Ground-state bootstrap of an anharmonic well in a magnetic field

A spinless particle of unit mass and charge moves in ℝ³, with ħ = 1, in a uniform field B = 0.5 along z. H = ½(p − A)² + V, with A = ½B(−y, x, 0) and
  V = 0.5x² + 0.25x⁴ − 0.5y² + 0.5y⁴ + z⁴ + 0.25x²yz.
Bound the ground energy E₀ on both sides.

Bounds, including those on V and trial energies, are rounded outwards (lower ones down, upper ones up). Widths and growth factors come from the printed numbers, and keep two significant digits.

Expanded,
  H = 0.5p_x² + 0.5p_y² + 0.5p_z² − 0.25xp_y + 0.25yp_x + 0.25x⁴ + 0.25x²yz + 0.5y⁴ + z⁴ + 0.53125x² − 0.46875y².
Means are averaged over the symmetries x → −x with complex conjugation; (x, y, z) → (−x, −y, −z). The equations of motion are
  i[H, x] = p_x + 0.25y
  i[H, y] = p_y − 0.25x
  i[H, z] = p_z
  i[H, p_x] = 0.25p_y − x³ − 0.5xyz − 1.0625x
  i[H, p_y] = −0.25p_x − 0.25x²z − 2y³ + 0.9375y
  i[H, p_z] = −0.25x²y − 4z³
and stationarity gives
  O = xy: ⟨xp_y⟩ + ⟨yp_x⟩ − 0.25⟨x²⟩ + 0.25⟨y²⟩ = 0
  O = xp_x: (16⟨p_x²⟩ + 4⟨xp_y⟩ + 4⟨yp_x⟩ − 16⟨x⁴⟩ − 8⟨x²yz⟩ − 17⟨x²⟩)/16 = 0
  O = yp_y: (16⟨p_y²⟩ − 4⟨xp_y⟩ − 4⟨yp_x⟩ − 4⟨x²yz⟩ − 32⟨y⁴⟩ + 15⟨y²⟩)/16 = 0
  O = zp_z: ⟨p_z²⟩ − 0.25⟨x²yz⟩ − 4⟨z⁴⟩ = 0
No operator lowers the ground energy, so ⟨O†[H, O]⟩ ≥ 0:
  O = x − iy: −⟨xp_y⟩ + ⟨yp_x⟩ + 0.25⟨x²⟩ + 0.25⟨y²⟩ + 1 ≥ 0
  O = p_x + ip_y: (−4⟨p_x²⟩ − 4⟨p_y²⟩ + 16⟨x³p_y⟩ − 4⟨x²zp_x⟩ + 8⟨xyzp_y⟩ − 32⟨y³p_x⟩ + 17⟨xp_y⟩ + 15⟨yp_x⟩ + 24⟨x²⟩ + 48⟨y²⟩ + 4⟨yz⟩ + 1)/16 ≥ 0
  O = p_x − ip_y: (4⟨p_x²⟩ + 4⟨p_y²⟩ − 16⟨x³p_y⟩ + 4⟨x²zp_x⟩ − 8⟨xyzp_y⟩ + 32⟨y³p_x⟩ − 17⟨xp_y⟩ − 15⟨yp_x⟩ + 24⟨x²⟩ + 48⟨y²⟩ + 4⟨yz⟩ + 1)/16 ≥ 0
  O = p_x − ix: (−32⟨p_x²⟩ + 8⟨xp_y⟩ − 8⟨yp_x⟩ − 32⟨x⁴⟩ − 16⟨x²yz⟩ + 14⟨x²⟩ + 8⟨yz⟩ + 33)/32 ≥ 0
  O = p_z − iz: −⟨p_z²⟩ − 0.25⟨x²yz⟩ − 4⟨z⁴⟩ + 6⟨z²⟩ + 0.5 ≥ 0
Products of x and p are Weyl-ordered.

The lowest Landau level and V ≥ −0.126, which a sum of squares proves, give E₀ ≥ 0.124. With mixed moments, H equals 1.07 + Σ v†Gv, where the positive pivots of G's Gaussian elimination show that it is a sum of squares:
  v = (z², yz, y², x², 1), G = [1, 0, −0.035, 0, −0.382; 0, 0.07, 0, 0.125, −0.049; −0.035, 0, 0.5, 0, −0.357875; 0, 0.125, 0, 0.25, −0.098375; −0.382, −0.049, −0.357875, −0.098375, 0.492], pivots ≈ 1.0, 0.070, 0.50, 0.027, 0.031
    v†Gv = 0.25x⁴ + 0.25x²yz + 0.5y⁴ + z⁴ − 0.19675x² − 0.71575y² − 0.098yz − 0.764z² + 0.492
  v = (p_z, p_y, ip_x, iz, iy, x), G = [0.5, 0, 0.003, −0.615, −0.026, 0; 0, 0.5, −0.131, −0.025, −0.347, −0.125; 0.003, −0.131, 0.5, 0, 0.125, 0.6; −0.615, −0.025, 0, 0.764, 0.049, 0.002; −0.026, −0.347, 0.125, 0.049, 0.247, 0.128; 0, −0.125, 0.6, 0.002, 0.128, 0.728], pivots ≈ 0.50, 0.50, 0.47, 0.0063, 0.0023, 0.0056
    v†Gv = 0.5p_x² + 0.5p_y² + 0.5p_z² − 0.25xp_y + 0.25yp_x + 0.728x² + 0.247y² + 0.098yz + 0.764z² − 1.562
So E₀ ≥ 1.07.

By themselves, squares O†O with O above weight 2 add nothing, since their leading terms can't cancel. They count in the rows that impose both ⟨O†O⟩ ≥ 0 and ⟨O†[H, O]⟩ ≥ 0. The weights are 1 for x, y and z and 2 for each momentum. The table has the least and greatest ⟨H⟩ that the constraints allow, for all O up to a weight, from exactly checked semidefinite duals. The width between them is relative to E₀ − min V ≈ 1.77.

constraints | free moments | lower | upper | width | seconds
squares only | 21 | 1.10 | none | — | 0.02
both, weight 2 | 20 | 1.10 | 2.37 | 0.72 | 0.06
both, weight 3 | 56 | 1.6346 | 1.718 | 0.047 | 0.2
both, weight 4 | 121 | 1.641515 | 1.6435 | 0.0011 | 4
both, weight 5 | 245 | 1.64155831 | 1.6415638 | 3.1×10⁻⁶ | 40

A trial state with 24 oscillator states a mode gives E₀ ≤ 1.64155855. With constraints left out at weight 4, each bound's distance from the opposite end of the best interval, [1.64155831, 1.64155855], grows by the factor in brackets:

restriction | lower | upper
momenta appear in no product | 1.627 (×330) | 2.33 (×350)
no product of two momenta | 1.64118 (×8.7) | 1.6436 (×1.1)
no O above weight 2 mixes variables | 1.627 (×330) | 1.680 (×20)
⟨O†[H, O]⟩ ≥ 0 only to weight 3, stationarity kept | 1.6346 (×160) | 1.718 (×39)
⟨O†O⟩ only to weight 3 | 1.6348 (×160) | 1.676 (×18)

With ⟨H⟩ at most the trial state's energy, the constraints bound other means, beside uncertified values.

mean of | certified at weight 4 | an optimum with squares only
L = xp_y − yp_x | [0.00431, 0.00451] | 0.024
x² + y² | [0.79566, 0.79627] | 1.15
x² − y² | [−0.09685, −0.09612] | −0.33
(x² + y²)² | [1.1684, 1.1698] | 1.40

The trial states (x + iy)ᵐ exp(−(x² + y²)/4v − z²/1.12) have energies
  m = 0: 0.25/v + 23857/35000 + 0.0625v + 2.25v² ≤ 1.689 at v = 0.38
  m = 1: 0.5/v + 15107/35000 + 0.125v + 6.75v² ≤ 2.724 at v = 0.33
At B = 0, weight 4 and a trial state put the ground energy in [1.617021, 1.617065], so the diamagnetic shift is in [0.0244933, 0.0245376]. In other fields, at weight 4:

B | E₀ | ⟨xp_y − yp_x⟩
0.25 | [1.6231, 1.6252] | [0.0018, 0.0025]
0.75 | [1.6716, 1.6735] | [0.0059, 0.0072]
1 | [1.7130, 1.7147] | [0.0082, 0.0097]